Choosing moments to bound the energy of a 15-site piece of the square lattice in the Hubbard model

The sites, with one orbital each, lie on a square grid:

     1   2
 3   4   5
 6   7   8   9  10
        11      12
        13  14  15

The 18 nearest-neighbour bonds are 1–2, 3–4–5, 6–7–8–9–10, 13–14–15, 1–4, 2–5, 3–6, 4–7, 5–8, 8–11, 10–12, 11–13 and 12–15. The Hamiltonian is H = −t Σ hᵢⱼ + Σ εᵢnᵢ + U Σ nᵢ↑nᵢ↓, where hᵢⱼ = Σσ (c†ᵢσ cⱼσ + h.c.) hops along a bond. Here t = 1 and U = 6, so energies are in units of t. The site energy εᵢ is −3 on site 4, and 0 elsewhere.

E₀ is the lowest energy of this finite lattice model with 13 electrons. Which of nine families of constraints raise a lower bound on it most cheaply?

Bounds are rounded outwards (lower ones down, upper ones up). Unless stated otherwise, gaps and percentages come from the printed numbers.

The one-electron levels are −4.175, −2.127, −1.630, −1.414 (twice), −0.774, −0.408, 0 (twice), 0.419, 1.358, 1.414 (twice), 1.855 and 2.483, so 13 free electrons leave an open shell, with one in the orbital at −0.408, at a total of −23.48. With the interaction, the best determinant found gives E₀ ≤ −10.574, and a matrix-product state of bond dimension 200 gives E₀ ≤ −12.850. Their difference, 2.276, serves as the correlation energy.

A ground state chosen with total Sᶻ = ½ makes the matrix ⟨A†B⟩ positive semidefinite for A, B in any list of operators, and has ⟨A†(Σnᵢ − 13)⟩ = ⟨A†(Sᶻ − ½)⟩ = 0, so the least ⟨H⟩ under these conditions is a lower bound. The first list has 1, cᵢσ, nᵢ, nᵢ↑nᵢ↓, cᵢ↑cᵢ↓, the spins Sᵢ and their adjoints. Averaging over the four permutations of the sites that preserve H leaves 633 unknown moments, and the bound is −21.977. No state has the optimal moments found. They make site 8 empty, single and double with probabilities p₀ = 0.0002, p₁ = 0.9998 and p₂ = 0.0000, for which Cauchy–Schwarz limits √(⟨h₅₈⟩² + ⟨h₇₈⟩² + ⟨h₈₉⟩² + ⟨h₈,₁₁⟩²) to √(8p₁)(√p₀ + √p₂) = 0.04, yet they have √(1.015² + 1.015² + 0.823² + 0.823²) = 1.85.

At site 5 the equations of motion are
  [c₅↑, H] = −c₂↑ − c₄↑ − c₈↑ + 6n₅↓c₅↑,
  [n₅↓c₅↑, H] = 6n₅↓c₅↑ − (n₅↓c₂↑ − S⁻₅c₂↓ + c†₂↓c₅↑c₅↓) − (n₅↓c₄↑ − S⁻₅c₄↓ + c†₄↓c₅↑c₅↓) − (n₅↓c₈↑ − S⁻₅c₈↓ + c†₈↓c₅↑c₅↓).
They suggest some of these nine candidates, each taken together with adjoints, spin-rotated images and i ↔ j:
- Hubbard operators: nᵢ↓cᵢ↑ on the 15 sites
- bond hops: c†ᵢσ cⱼσ′ on the 18 bonds
- spin-dressed electrons: Sᶻᵢcⱼ↑ + S⁻ᵢcⱼ↓ on the 18 bonds
- charge-dressed electrons: nᵢcⱼ↑ on the 18 bonds
- pair-dressed holes: c†ⱼ↓cᵢ↑cᵢ↓ on the 18 bonds
- spin twists: Sᵢ×Sⱼ on the 18 bonds
- spin-dressed Hubbard operators: Sᶻᵢ(nⱼ↓ − ½)cⱼ↑ + S⁻ᵢ(nⱼ↑ − ½)cⱼ↓ on the 18 bonds
- two-site density matrices: ρ ⪰ 0 on the 18 bonds
- three-site density matrices: ρ ⪰ 0 on the 29 connected triples

Each round tries every candidate left. The table gives the share of the remaining gap that it closes, and in brackets the moments that it adds. Of those that close at least 2% and a third of the round's largest share, the best per added moment is kept. A row ends when its family is kept, and too large means over 3500 moments. We stop after four rounds. Figures for sets whose bounds aren't printed use unrounded values.

candidate | round 1 | round 2 | round 3 | round 4
Hubbard operators | 73% (276) | 63% (222)
bond hops | 55% (1392) | 38% (1356) | 1% (1356) | 3% (1232)
spin-dressed electrons | 0% (900) | 25% (846) | 42% (1206)
charge-dressed electrons | 28% (858) | 13% (804) | 9% (1164) | too large
pair-dressed holes | 36% (817) | 15% (781) | 3% (1141) | too large
spin twists | 0% (228) | 12% (228) | 1% (228) | 2% (212)
spin-dressed Hubbard operators | 0% (970) | 8% (916) | 6% (1206) | too large
two-site density matrices | 38% (54)
three-site density matrices | 64% (2419) | 43% (2365) | 34% (2295) | too large

round | added | moments | largest block | seconds for the kept set | E₀ ≥ | gap/correlation energy
1 | two-site density matrices | 687 | 26 | 0.4 | −18.539 | 250%
2 | Hubbard operators | 909 | 26 | 0.6 | −14.944 | 92%
3 | spin-dressed electrons | 2115 | 36 | 5.1 | −14.064 | 53%
4 | spin twists | 2327 | 36 | 5.5 | −14.034 | 52%

The spin-dressed electrons work together with the two-site density matrices: they raise the bound by under 0.001 in round 1, but by 1.437 in round 2. Once the Hubbard operators are in, the gain from bond hops falls from 2.152 to 0.018. Leaving one family out of the final set multiplies its gap by 1.01 (two-site density matrices), 3.5 (Hubbard operators), 1.76 (spin-dressed electrons) and 1.03 (spin twists).

Here are some uncertified moments of the optima found, beside the symmetry-averaged trial state's. Some spin correlations are left out.

moment | round 1 | round 2 | round 4 | trial state
⟨n₁⟩ | 0.839 | 0.886 | 0.861 | 0.928
⟨n₂⟩ | 0.790 | 0.838 | 0.860 | 0.952
⟨n₄⟩ | 1.035 | 1.124 | 1.112 | 1.137
⟨n₅⟩ | 0.838 | 0.846 | 0.835 | 0.900
⟨n₈⟩ | 0.891 | 0.774 | 0.808 | 0.758
⟨n₉⟩ | 0.841 | 0.876 | 0.861 | 0.791
⟨n₁₀⟩ | 0.887 | 0.850 | 0.856 | 0.808
⟨n₁↑n₁↓⟩ | 0.018 | 0.031 | 0.027 | 0.035
⟨n₂↑n₂↓⟩ | 0.026 | 0.032 | 0.032 | 0.044
⟨n₄↑n₄↓⟩ | 0.058 | 0.168 | 0.167 | 0.176
⟨n₅↑n₅↓⟩ | 0.013 | 0.033 | 0.035 | 0.046
⟨n₈↑n₈↓⟩ | 0.026 | 0.044 | 0.054 | 0.054
⟨n₉↑n₉↓⟩ | 0.030 | 0.036 | 0.036 | 0.036
⟨n₁₀↑n₁₀↓⟩ | 0.052 | 0.044 | 0.042 | 0.042
⟨h₁₂⟩ | 0.957 | 0.922 | 0.838 | 0.704
⟨h₁₄⟩ | 0.958 | 0.814 | 0.771 | 0.721
⟨h₂₅⟩ | 0.907 | 0.884 | 0.826 | 0.781
⟨h₄₅⟩ | 0.855 | 0.657 | 0.597 | 0.512
⟨h₅₈⟩ | 0.885 | 0.734 | 0.717 | 0.613
⟨h₈₉⟩ | 0.984 | 0.832 | 0.782 | 0.800
⟨h₉,₁₀⟩ | 1.182 | 1.006 | 0.970 | 0.990
⟨S₁·S₂⟩ | – | – | −0.299 | −0.353
⟨S₁·S₄⟩ | – | – | −0.259 | −0.291
⟨S₂·S₅⟩ | – | – | −0.261 | −0.370
⟨S₄·S₅⟩ | – | – | −0.195 | −0.197
⟨S₅·S₈⟩ | – | – | −0.159 | −0.082
⟨S₈·S₉⟩ | – | – | −0.197 | −0.141

With the multipliers checked in interval arithmetic, the families kept give −14.034 ≤ E₀ ≤ −12.850.